An atom without the Pauli principle: 8 bosons around a charge 8

In atomic units and in the continuum, eight bosons of unit mass around a fixed charge 8 have H = Σ (pᵢ²/2 − 8/rᵢ) + Σ 1/rᵢⱼ, with 28 pairs. Bound the lowest energy E.

Final and intermediate bounds are rounded outwards (lower ones down, upper ones up). Gaps and percentages come from the printed numbers.

1. No repulsion. All 8 can be in 1s, so E ≥ −8·8²/2 = −256.

2. Pair projections. Let Pᵢ project particle i on e^(−8r), outside which its energy is at least −8. Two particles in e^(−8r) have ⟨r₁₂⟩ = 35/128, so by Cauchy–Schwarz 1/rᵢⱼ ≥ (128/35)PᵢPⱼ. With n = Σ Pᵢ,
H ≥ −64 − 24n + (64/35)n(n − 1).
Raising n lowers this while n < 105/16, so the worst n is 7: E ≥ −64 − 168 + 76.8 = −155.2.

3. Onsager's inequality with a fitted potential. The kernel (1 − e^(−μr))/r < 1/r is positive definite, and completing its square about a potential u(r)/r with u(0) = 0 gives Σ 1/rᵢⱼ ≥ Σ u(rᵢ)/rᵢ − ½∫(u′² + u″²/μ²)dr − 4μ. Choose a positive orbital φ with the cusp 8, and read off the Φ = u/r that makes it the ground state of p²/2 − 8/r + Φ. The rows are at and near φ's optimized power.
For φ = y·e^(−5.3r) with y = 1/(1 + 2.7r), the level is −14.045 and Φ = 21.6y + 7.29y². Then u′ = 14.31y² + 14.58y³, u″ = −2.7(28.62y³ + 43.74y⁴) and dr = −dy/(2.7y²), so
∫u′² = (14.31²/3 + 14.31·7.29 + 0.8·7.29²)/2.7 ≤ 79.67, ∫u″² = 2.7·(0.8·14.31² + 4·14.31·7.29 + 36·7.29²/7) ≤ 2307,
and μ = 8 gives E ≥ −8·14.045 − 79.67/2 − 2307/(2·8²) − 32 ≥ −202.3.
For φ = y²·e^(−4r) with y = 1/(1 + 2r), the level is −8 and Φ = 24y + 12y². Then u′ = 12y² + 24y³, u″ = −2(24y³ + 72y⁴) and dr = −dy/(2y²), so
∫u′² = (12²/3 + 12·12 + 0.8·12²)/2 = 153.6, ∫u″² = 2·(0.8·12² + 4·12·12 + 36·12²/7) ≤ 2864,
and μ = 9 gives E ≥ −8·8 − 153.6/2 − 2864/(2·9²) − 36 ≥ −194.5.

4. A trial state. All 8 in e^(−ζr), where ⟨1/r₁₂⟩ = 5ζ/8, have ⟨H⟩ = 4ζ² − 64ζ + 35ζ/2. At ζ = 93/16, E ≤ −8·(93/16)²/2 = −8649/64 ≤ −135.1.

Result: −155.2 ≤ E ≤ −135.1. Relative to the trial energy's rise above step 1, 120.9, the gaps are 16.6% (pair projections) and 49.1% (Onsager, fitted orbital). The best product state has −138.1 (uncertified), 17.1 above the lower bound and 3 below the upper. For the power 2, the terms in μ come to about 53.7, or 90.4% of that bound's gap of 59.4.

Second case. Eight bosons of unit mass around a fixed charge 10 have H = Σ (pᵢ²/2 − 10/rᵢ) + Σ 1/rᵢⱼ, with 28 pairs.

1. No repulsion. All 8 can be in 1s, so E ≥ −8·10²/2 = −400.

2. Pair projections. Let Pᵢ project particle i on e^(−10r), outside which its energy is at least −25/2. Two particles in e^(−10r) have ⟨r₁₂⟩ = 7/32, so by Cauchy–Schwarz 1/rᵢⱼ ≥ (32/7)PᵢPⱼ. With n = Σ Pᵢ,
H ≥ −100 − 75n/2 + (16/7)n(n − 1).
Raising n lowers this while n < 525/64, so the worst n is 8: E ≥ −100 − 300 + 128 = −272.

3. Hulthén screening. With v = δ/(e^(δr) − 1), 8 bosons in the potential −10v have at least S = −4(10 − δ/2)² = −400 + 40δ − δ². A cloud with potential Q(1/r − v) turns p²/2 − 10/r into Q/10 of the screened operator plus 1 − Q/10 of the bare one, and each is filled separately. The kernel w = 1/r − v has a positive Fourier transform (Mathieu's inequality), and w(0) = δ/2. So the w-energy of 8 unit charges and a central −Q, self-energies included, isn't negative: Σ 1/rᵢⱼ ≥ QΣ w(rᵢ) − (8 + Q²)δ/4. The rows show the best Q from a scan of integers, and a few others.
Q = 4: E ≥ (2/5)S − (3/5)·400 − (8/4 + 16/4)δ ≥ −400 + 10δ − 0.4δ², at least −337.6 for δ = 12.
Q = 6: E ≥ (3/5)S − (2/5)·400 − (8/4 + 36/4)δ ≥ −400 + 13δ − 0.6δ², at least −329.6 for δ = 11.
Q = 8: E ≥ (4/5)S − (1/5)·400 − (8/4 + 64/4)δ ≥ −400 + 14δ − 0.8δ², at least −338.8 for δ = 8.8.

4. Onsager's inequality with a fitted potential. The kernel (1 − e^(−μr))/r < 1/r is positive definite, and completing its square about a potential u(r)/r with u(0) = 0 gives Σ 1/rᵢⱼ ≥ Σ u(rᵢ)/rᵢ − ½∫(u′² + u″²/μ²)dr − 4μ.
For φ = y^0.7·e^(−7.34r) with y = 1/(1 + 3.8r), the level is −26.9378 and Φ = 29.6324y + 8.5918y². Then u′ = 21.0406y² + 17.1836y³, u″ = −3.8(42.0812y³ + 51.5508y⁴) and dr = −dy/(3.8y²), so
∫u′² = (21.0406²/3 + 21.0406·8.5918 + 0.8·8.5918²)/3.8 ≤ 102.0, ∫u″² = 3.8·(0.8·21.0406² + 4·21.0406·8.5918 + 36·8.5918²/7) ≤ 5537,
and μ = 11 gives E ≥ −8·26.9378 − 102.0/2 − 5537/(2·11²) − 44 ≥ −333.4.
For φ = y^1.4·e^(−6.36r) with y = 1/(1 + 2.6r), the level is −20.2248 and Φ = 32.6144y + 11.3568y². Then u′ = 21.2576y² + 22.7136y³, u″ = −2.6(42.5152y³ + 68.1408y⁴) and dr = −dy/(2.6y²), so
∫u′² = (21.2576²/3 + 21.2576·11.3568 + 0.8·11.3568²)/2.6 ≤ 190.5, ∫u″² = 2.6·(0.8·21.2576² + 4·21.2576·11.3568 + 36·11.3568²/7) ≤ 5176,
and μ = 10 gives E ≥ −8·20.2248 − 190.5/2 − 5176/(2·10²) − 40 ≥ −323.0.
For φ = y³·e^(−4.3r) with y = 1/(1 + 1.9r), the level is −9.245 and Φ = 35.34y + 21.66y². Then u′ = 13.68y² + 43.32y³, u″ = −1.9(27.36y³ + 129.96y⁴) and dr = −dy/(1.9y²), so
∫u′² = (13.68²/3 + 13.68·21.66 + 0.8·21.66²)/1.9 ≤ 386.4, ∫u″² = 1.9·(0.8·13.68² + 4·13.68·21.66 + 36·21.66²/7) ≤ 7121,
and μ = 12 gives E ≥ −8·9.245 − 386.4/2 − 7121/(2·12²) − 48 ≥ −339.9.

5. A trial state. All 8 in e^(−ζr), where ⟨1/r₁₂⟩ = 5ζ/8, have ⟨H⟩ = 4ζ² − 80ζ + 35ζ/2. At ζ = 125/16, E ≤ −8·(125/16)²/2 = −15625/64 ≤ −244.1.

Result: −272 ≤ E ≤ −244.1. Relative to the trial energy's rise above step 1, 155.9, the gaps are 17.9% (pair projections), 54.8% (Onsager, Hulthén cloud) and 50.6% (Onsager, fitted orbital). The best product state has −247.0 (uncertified). For the power 1.4, the terms in μ come to about 65.9, or 83.5% of that bound's gap of 78.9.

Third case. Eight bosons of unit mass around a fixed charge 12 have H = Σ (pᵢ²/2 − 12/rᵢ) + Σ 1/rᵢⱼ, with 28 pairs.

1. No repulsion. All 8 can be in 1s, so E ≥ −8·12²/2 = −576.

2. Pair projections. Let Pᵢ project particle i on e^(−12r), outside which its energy is at least −18. Two particles in e^(−12r) have ⟨r₁₂⟩ = 35/192, so by Cauchy–Schwarz 1/rᵢⱼ ≥ (192/35)PᵢPⱼ. With n = Σ Pᵢ,
H ≥ −144 − 54n + (96/35)n(n − 1).
Raising n lowers this while n < 315/32, so the worst n is 8: E ≥ −144 − 432 + 153.6 = −422.4.

3. Onsager's inequality with a fitted potential. The kernel (1 − e^(−μr))/r < 1/r is positive definite, and completing its square about a potential u(r)/r with u(0) = 0 gives Σ 1/rᵢⱼ ≥ Σ u(rᵢ)/rᵢ − ½∫(u′² + u″²/μ²)dr − 4μ.
For φ = y^0.6·e^(−9.24r) with y = 1/(1 + 4.6r), the level is −42.6888 and Φ = 38.1984y + 10.1568y². Then u′ = 28.0416y² + 20.3136y³, u″ = −4.6(56.0832y³ + 60.9408y⁴) and dr = −dy/(4.6y²), so
∫u′² = (28.0416²/3 + 28.0416·10.1568 + 0.8·10.1568²)/4.6 ≤ 136.9, ∫u″² = 4.6·(0.8·28.0416² + 4·28.0416·10.1568 + 36·10.1568²/7) ≤ 10580,
and μ = 14 gives E ≥ −8·42.6888 − 136.9/2 − 10580/(2·14²) − 56 ≥ −493.0.
For φ = y^1.1·e^(−8.37r) with y = 1/(1 + 3.3r), the level is −35.02845 and Φ = 42.3621y + 12.57795y². Then u′ = 29.78415y² + 25.1559y³, u″ = −3.3(59.5683y³ + 75.4677y⁴) and dr = −dy/(3.3y²), so
∫u′² = (29.78415²/3 + 29.78415·12.57795 + 0.8·12.57795²)/3.3 ≤ 241.5, ∫u″² = 3.3·(0.8·29.78415² + 4·29.78415·12.57795 + 36·12.57795²/7) ≤ 9972,
and μ = 14 gives E ≥ −8·35.02845 − 241.5/2 − 9972/(2·14²) − 56 ≥ −482.5.
For φ = y²·e^(−7.6r) with y = 1/(1 + 2.2r), the level is −28.88 and Φ = 43.12y + 14.52y². Then u′ = 28.6y² + 29.04y³, u″ = −2.2(57.2y³ + 87.12y⁴) and dr = −dy/(2.2y²), so
∫u′² = (28.6²/3 + 28.6·14.52 + 0.8·14.52²)/2.2 ≤ 389.4, ∫u″² = 2.2·(0.8·28.6² + 4·28.6·14.52 + 36·14.52²/7) ≤ 7480,
and μ = 12 gives E ≥ −8·28.88 − 389.4/2 − 7480/(2·12²) − 48 ≥ −499.8.

4. A trial state. All 8 in e^(−ζr), where ⟨1/r₁₂⟩ = 5ζ/8, have ⟨H⟩ = 4ζ² − 96ζ + 35ζ/2. At ζ = 157/16, E ≤ −8·(157/16)²/2 = −24649/64 ≤ −385.1.

Result: −422.4 ≤ E ≤ −385.1. Relative to the trial energy's rise above step 1, 190.9, the gaps are 19.5% (pair projections) and 51.0% (Onsager, fitted orbital). The best product state has −387.9 (uncertified). For the power 1.1, the terms in μ come to about 81.4, or 83.6% of that bound's gap of 97.4.